Laser alignment of SrF₂ at 300 GW/cm²

Treat SrF₂ as a rigid rotor with polarizabilities 5.15, 3.51 and 3.19 Å³ along its principal axes of inertia a, b and c (B3LYP/def2-TZVPPD), in a linearly polarized, nonresonant laser. With no angular momentum about the polarization, a state is a function of the polarization's direction n = (x, y, z) in that frame. In GHz, with L = −i n×∇ on the unit sphere, rounded rotational constants, a coupling of 0.3163 per Å³·GW/cm² and an isotropic shift dropped,

H = 24 L_x² + 3.55 L_y² + 3.1 L_z² − 186x² − 30y².

Ignoring nuclear spin, bound the ground level E, the distance δ to the lowest level that is odd under n → −n, and the alignment ⟨x²⟩. All claims are about this model, not about experiment.

Bounds, including derived ones, are rounded outwards (lower ones down, upper ones up). Percentages come from the printed numbers.

Write X = x², Y = y² and Z = z², so that X + Y + Z = 1. Since ‖(iL_x − w·yz)ψ‖² ≥ 0, L_x² ≥ w(Z − Y) − w²YZ for any real w, and cyclically for the other axes. The choices w = (−0.18, 6.63, −6.595) give

24 L_x² ≥ −4.32(Z − Y) − 0.7776YZ,
3.55 L_y² ≥ 23.5365(X − Z) − 156.046995ZX,
3.1 L_z² ≥ −20.4445(Y − X) − 134.8314775XY,

so H ≥ U ≈ −142.019X − 46.125Y − 27.857Z − 0.778YZ − 156.047ZX − 134.831XY. A quadratic on a triangle is lowest at a corner, or at a stationary point of an edge or of the inside. The corners give −142.019, −46.125 and −27.857, and the stationary points −144.830 at (0.866, 0, 0.134) and −144.830 at (0.856, 0.144, 0). Hence E ≥ −144.84, where the potential alone gives −186.

The table shows what each square is worth, with the other w's optimized again. If the w's add to zero, U is the local energy of the exponential of a quadratic form, as in Barta's method. Slack is the distance to the best upper bound below, −141.77609345, relative to the zero-point energy 44.2.

choice | bound | slack
all three free | −144.84 | 6.9%
sum zero: (−0.113, 6.7, −6.587) | −144.85 | 7.0%
without 24 L_x² | −144.86 | 7.0%
without 3.55 L_y² | −159.9 | 41%
without 3.1 L_z² | −156.9 | 34%

Here the third free parameter gains almost nothing over Barta's form.

From above, |x|⁶ has ⟨x²⟩ = 13/15 and energy 6.65·36/11 − 186·13/15 − 30/15, so E ≤ −141.43, too high by 0.78% of the zero-point energy. To converge, keep the spherical harmonics of one parity up to degree J (Ritz's upper bound), and among the rest replace the potential by −186. That lowers H and leaves only degree J + 2 coupled, while higher degrees lie above 3.1(J + 4)(J + 5) − 186.

J (even, odd) | E | odd level | δ | time
0, 1 | [−189, −72] | [−177, −110] | [−105, 79] | 9 ms
2, 3 | [−161, −129] | [−148, −137] | [−19, 24] | 10 ms
4, 5 | [−142.9, −140.6] | [−141.94, −141.51] | [−1.4, 1.4] | 10 ms
6, 7 | [−141.797, −141.729] | [−141.7756, −141.7666] | [−0.047, 0.031] | 20 ms
8, 9 | [−141.77630, −141.77530] | [−141.773329, −141.773234] | [0.0019, 0.0031] | 20 ms
10, 11 | [−141.7760947, −141.7760869] | [−141.77331238, −141.77331183] | [0.0027745, 0.0027829] | 30 ms
12, 13 | [−141.77609347, −141.77609342] | [−141.77331231, −141.77331229] | [0.00278111, 0.00278118] | 50 ms
14, 15 | [−141.77609346, −141.77609345] | [−141.77331231, −141.77331230] | [0.00278114, 0.00278116] | 80 ms

This passes the three squares at J = 4. Without the laser δ would be 6.65, so it is now 0.00042 of that. E is concave in the coefficient 186 of −x², with slope −⟨x²⟩. It is at least −140.0571 at 184 and −143.4969 at 188, and at most −141.776 midway. So (−140.0571 + 141.776)/2 ≤ ⟨x²⟩ ≤ (−141.776 + 143.4969)/2, and the a axis of SrF₂ has 0.8594 ≤ ⟨x²⟩ ≤ 0.8605. The last Ritz state has means (0.86, 0.071, 0.069) for (X, Y, Z), uncertified.

Gaps and ratios use the printed bounds unless stated. Intermediate decimals and uncertified values are each rounded from full precision.